Josephson array at offset charge 1/2 on the stacked triangular lattice: moment bootstrap

On the infinite stacked triangular lattice (triangular layers directly above one another), each site has a phase θ and an integer charge n = −i∂/∂θ. A site has 6 in-plane bonds and 2 interlayer bonds. With ν = n − 1/2 and θ_ij = θ_i − θ_j,
H = ½ Σ ν_i² − 0.05 Σ_in-plane cos θ_ij − 0.1 Σ_interlayer cos θ_ij.
Bound the ground-state energy per site, e.

Bounds and proved ranges are rounded outwards (lower ends down, upper ends up). Gaps come from the rounded bounds.

A first lower bound is an uncertainty relation. Let C + iS = 0.05 Σ_in-plane exp i(θ − θ_j) + 0.1 Σ_interlayer exp i(θ − θ_j) around a site, so that C² + S² ≤ 1/4. For A = ν − i(3/4)S, A†A ≥ 0 reads ν² ≥ ¾C − (9/16)S². A site's energy is at least ½ν² − ½C ≥ (9/32)C² − (1/8)C − 9/128, so e ≥ −97/1152. Using instead ν² ≥ 1/4 and C ≤ 1/2 gives −1/8.

Trial states give the upper bounds 0.0457 from a mean-field product with ⟨n⟩ = 0.50 and |⟨exp iθ⟩| = 0.62; 0.0441 from a product of clusters of 4 sites.

The bootstrap works with the moments of a large periodic lattice's ground state, which stays a ground state when averaged over the space group, complex conjugation, the global phase and (θ, ν) → (−θ, −ν). Let 1 be a neighbour of site 0 across an in-plane bond and 2 be a neighbour across an interlayer bond, with a prime for another such neighbour, and average over the choices. Products are Weyl-ordered. Then
e = ½⟨ν²⟩ − 0.15⟨cos(θ₀ − θ₁)⟩ − 0.1⟨cos(θ₀ − θ₂)⟩.
Minimizing this under constraints that the ground state obeys gives a lower bound. For any operators O, the matrix ⟨O†O′⟩ is positive (positivity), and ⟨[H, O]⟩ = 0 (stationarity). As no O can lower the energy, the matrix G(O, O′) = ½⟨O†[H, O′] + O′†[H, O]⟩ is positive too (stability). For example,
⟨[H, ν₀ exp i(θ₀ − θ₁)]⟩ = −0.025 − (1/8)⟨cos(θ₁ − θ₁′)⟩ − 0.1⟨cos(θ₁ − θ₂)⟩ − ⟨ν₀ν₁ cos(θ₀ − θ₁)⟩ + ⟨ν₀² cos(θ₀ − θ₁)⟩ + 0.025⟨cos(2θ₀ − 2θ₁)⟩ + (1/8)⟨cos(2θ₀ − θ₁ − θ₁′)⟩ + 0.1⟨cos(2θ₀ − θ₁ − θ₂)⟩ = 0
⟨[H, ν₀ exp i(θ₀ − θ₂)]⟩ = −0.05 − 0.15⟨cos(θ₁ − θ₂)⟩ − 0.05⟨cos(θ₂ − θ₂′)⟩ − ⟨ν₀ν₂ cos(θ₀ − θ₂)⟩ + ⟨ν₀² cos(θ₀ − θ₂)⟩ + 0.05⟨cos(2θ₀ − 2θ₂)⟩ + 0.15⟨cos(2θ₀ − θ₁ − θ₂)⟩ + 0.05⟨cos(2θ₀ − θ₂ − θ₂′)⟩ = 0
G(ν, ν) = 0.15⟨cos(θ₀ − θ₁)⟩ + 0.1⟨cos(θ₀ − θ₂)⟩
G(exp(iθ), exp(iθ)) = 1/2
G(ν exp(iθ), ν exp(iθ)) = 1/8 + (3/2)⟨ν²⟩ + 0.15⟨cos(θ₀ − θ₁)⟩ + 0.1⟨cos(θ₀ − θ₂)⟩
G(exp(iθ), ν exp(iθ)) = 1/4 + ⟨ν²⟩

The first rung is positivity for the operators 1, ν₀, and ν_j and exp ±iθ_0j for the 8 neighbours j of site 0. Later rungs add stationarity and stability, which grow with the moments in use, and these groups of operators (not counting any that the first rung has):
phases (9 operators): exp iθ within one step
doubles (16 operators): exp 2iθ_ij on bonds at site 0
kicks (50 operators): exp iθ_i times 1, ν_i, ν_j or exp iθ_ij on the same bonds
currents (32 operators): ν_i exp ±iθ_ij there
integers: ⟨O†N(N − 1)O′⟩ is positive for phase factors O, as N = n₀ or n₀ + n_j is a whole number
Each dual certificate is checked in interval arithmetic. Its residual is controlled by a priori bounds from ⟨ν²⟩ ≤ 0.76, which holds because e is at most the energy of n = 0.

Each row keeps the earlier constraints. Where there was a choice, the first column shows the gap that each candidate would leave, and the best was taken. Gaps to 0.0441 are relative to the best trial state's gain over the state n = 0, which is 1/8 − 0.0441 = 0.0809.
gap if added | added | moments | largest matrix | e ≥ | gap | seconds (other candidates excluded)
– | first rung | 20 | 26 | −0.0538 | 121% | 0.02
phases 121%, doubles 101%, kicks 82%, currents 82%, integers 82%, stationarity 121%, stability 121% | kicks | 66 | 50 | −0.0220 | 82% | 0.06
phases 82%, doubles 82%, currents 82%, integers 34%, stationarity 80%, stability 82% | integers | 162 | 50 | 0.0169 | 34% | 0.1
phases 34%, doubles 34%, currents 25%, stationarity 32%, stability 33% | currents | 167 | 58 | 0.0236 | 25% | 0.1
phases 25%, doubles 25%, stationarity 25%, stability 25% | doubles | 174 | 74 | 0.0242 | 25% | 0.1
phases 25%, stationarity 24%, stability 24% | stationarity | 174 | 74 | 0.0243 | 24% | 0.1
phases 24%, stability 22% | stability | 480 | 74 | 0.0259 | 22% | 1
– | phases | 480 | 74 | 0.0259 | 22% | 2
The last rung has 54 stationarity equations. Its gap is 79% without integers, 28% without currents, 24% without stationarity, 24% without stability, 23% without doubles, 23% without kicks and still 22% without phases.

Some optimal moments of the first and last rungs follow. They are uncertified, and quantities at an optimum use their unrounded values. Extremizing a moment on the last rung, with the energy held below the best trial state's, proves a range for it. A dash marks a first-rung moment that isn't in e.
moment | first rung | last rung | proved range
⟨ν²⟩ | 0.085 | 0.275 | 0.256 to 0.336
⟨cos(θ₀ − θ₁)⟩ | 0.37 | 0.43 | 0.26 to 0.50
⟨cos(θ₀ − θ₂)⟩ | 0.41 | 0.46 | 0.24 to 0.53
⟨ν₀ν₁⟩ | – | −0.02 | −0.09 to 0.11
⟨cos(2θ₀ − 2θ₁)⟩ | – | 0.02 | −0.07 to 0.11
At the last optimum, G(exp(iθ), ν exp(iθ))² ≤ G(exp(iθ), exp(iθ)) G(ν exp(iθ), ν exp(iθ)) reads 0.525² ≤ 0.500 × 0.649. In all, 0.0259 ≤ e ≤ 0.0441.

With kicks, integers, currents, doubles and stationarity added, at other Josephson couplings:
factor | e ≥ | trial state's e | ⟨ν²⟩
1/4 | 0.1025 | 0.1081 | 0.249 to 0.270
1/2 | 0.078 | 0.089 | 0.249 to 0.293
2 | −0.104 | −0.068 | 0.27 to 0.48
4 | −0.408 | −0.345 | 0.41 to 0.76